Gap of an XYZ ferromagnet at its factorizing field on the stack of kagome layers

Spins ½ sit on the stack of kagome layers (each site has 4 in-plane bonds and 2 interlayer bonds). H sums a term h over the bonds: P + 2Q on in-plane bonds and (1/2)P + (1/2)Q on interlayer bonds, where P projects on 2|↑↑⟩ − 3|↓↓⟩ and Q on the singlet. Bound the least nonzero level Δ in the limit of large tori.

All bounds are rounded outwards (lower ones down, upper ones up). The percentage width comes from the printed bounds.

In Pauli matrices, h = 3/4 − (19/26)XX′ − (7/26)YY′ − (1/4)ZZ′ − (5/52)(Z + Z′) on in-plane bonds and h = 1/4 − (25/104)XX′ − (1/104)YY′ − (5/104)(Z + Z′) on interlayer bonds. The two uniform products of |↑⟩ ± (√6/3)|↓⟩ have zero energy, and overlap by 1/5 per site.

Upper bounds. Call one ground state's spin 0 and the orthogonal spin 1. Then h on in-plane bonds gives 01 the energy 19/13 and 11 the energy 1/13, with amplitude −7/13 for 01 ↔ 10 and −√6/13 for 01 ↔ 11; h on interlayer bonds gives 01 the energy 25/52 and 11 the energy 1/26, with amplitude −1/52 for 01 ↔ 10 and −√6/26 for 01 ↔ 11. Waves of a few flips become orthogonal to both ground states on large tori. One flip spread evenly over all sites costs 4 × 12/13 + 2 × 6/13 = 60/13. The normalized uniform waves of one flip, two on in-plane bonds and two on interlayer bonds have the matrix [[60/13,−4√3/13,−√6/13], [−4√3/13,126/13,0], [−√6/13,0,165/13]], whose lowest level gives Δ ≤ 4.56. Bloch waves of all configurations within 1 move of one flip (12 per cell, 0.04 s) give 4.56, and 98.9% of the best one's weight is on single flips. Allowing up to 4 moves gains nothing in the first 3 digits.

Lower bounds come from H² ≥ γH. In H², products of disjoint bonds are ≥ 0, and adjacent ones obey {h,h′} ≥ −c(h + h′), with c set by the worse parity sector of three spins:
in-plane then in-plane, on ↓↑↑, ↑↓↑, ↑↑↓, ↓↓↓: h + h′ = [[17,−13,0,−6], [−13,26,−13,0], [0,−13,17,−6], [−6,0,−6,18]]/13, {h,h′} = [[104,−221,205,−132], [−221,338,−221,156], [205,−221,104,−132], [−132,156,−132,162]]/169, c = 101/221
in-plane then interlayer, on ↓↑↑, ↑↓↑, ↑↑↓, ↓↓↓: h + h′ = [[60,−52,0,−12], [−52,65,−13,0], [0,−13,29,−24], [−12,0,−24,54]]/52, {h,h′} = [[208,−273,241,−264], [−273,338,−221,234], [241,−221,104,−186], [−264,234,−186,324]]/676, c = 0.1851 ≤ 0.186
interlayer then interlayer, on ↑↑↑, ↓↓↑, ↓↑↓, ↑↓↓: h + h′ = [[16,−12,0,−12], [−12,31,−13,0], [0,−13,26,−13], [−12,0,−13,31]]/52, {h,h′} = [[128,−252,312,−252], [−252,468,−403,313], [312,−403,338,−403], [−252,313,−403,468]]/2704, c = 5/52
Also h ≤ h² ≤ 2h on in-plane bonds and h² = (1/2)h on interlayer bonds. So the weakest bonds, the in-plane ones, are left with γ = 1 − 6 × 101/221 − 4 × 0.186 ≈ −2.5, which proves nothing.

Knabe's argument squares the star of bonds at each site, which counts each adjacent pair once and each h² twice. The star of 6 has gap ≥ 0.478. Then the weakest bonds, the in-plane ones, are left with γ = 0.478 + 0.478 − 2 ≈ −1.0, which proves nothing.
The triangles of bonds have gap 21/13. Square each instead, correct the count of h², and pay c for the adjacent pairs left over. Then the weakest bonds, the interlayer ones, are left with γ = 1/2 − 8 × 0.186 − 2 × 5/52 ≈ −1.2, which proves nothing.

A semidefinite program instead splits H² − γH, sharing out its nearby products and each P and Q among clusters so that every cluster's operator is ≥ 0:
clusters added | shapes so far | unknown weights | Δ ≥ | seconds
three connected sites | 4 | 10 | fails (≈ −0.34) | 0.01
a site with its neighbours and all their mutual bonds | 5 | 24 | 0.457 | 0.2
loops of 3, 4 and 6 sites | 7 | 36 | 2.10 | 0.2
all connected sets of 4 | 19 | 122 | 2.11 | 0.4
all connected sets of 5 | 64 | 701 | 2.26 | 2
two loops with a common bond, up to 7 sites | 68 | 765 | 4.39 | 3
Without the products of disjoint bonds, the last row would give 0.456.

So 4.39 ≤ Δ ≤ 4.56, a width of 3.7% of the upper bound.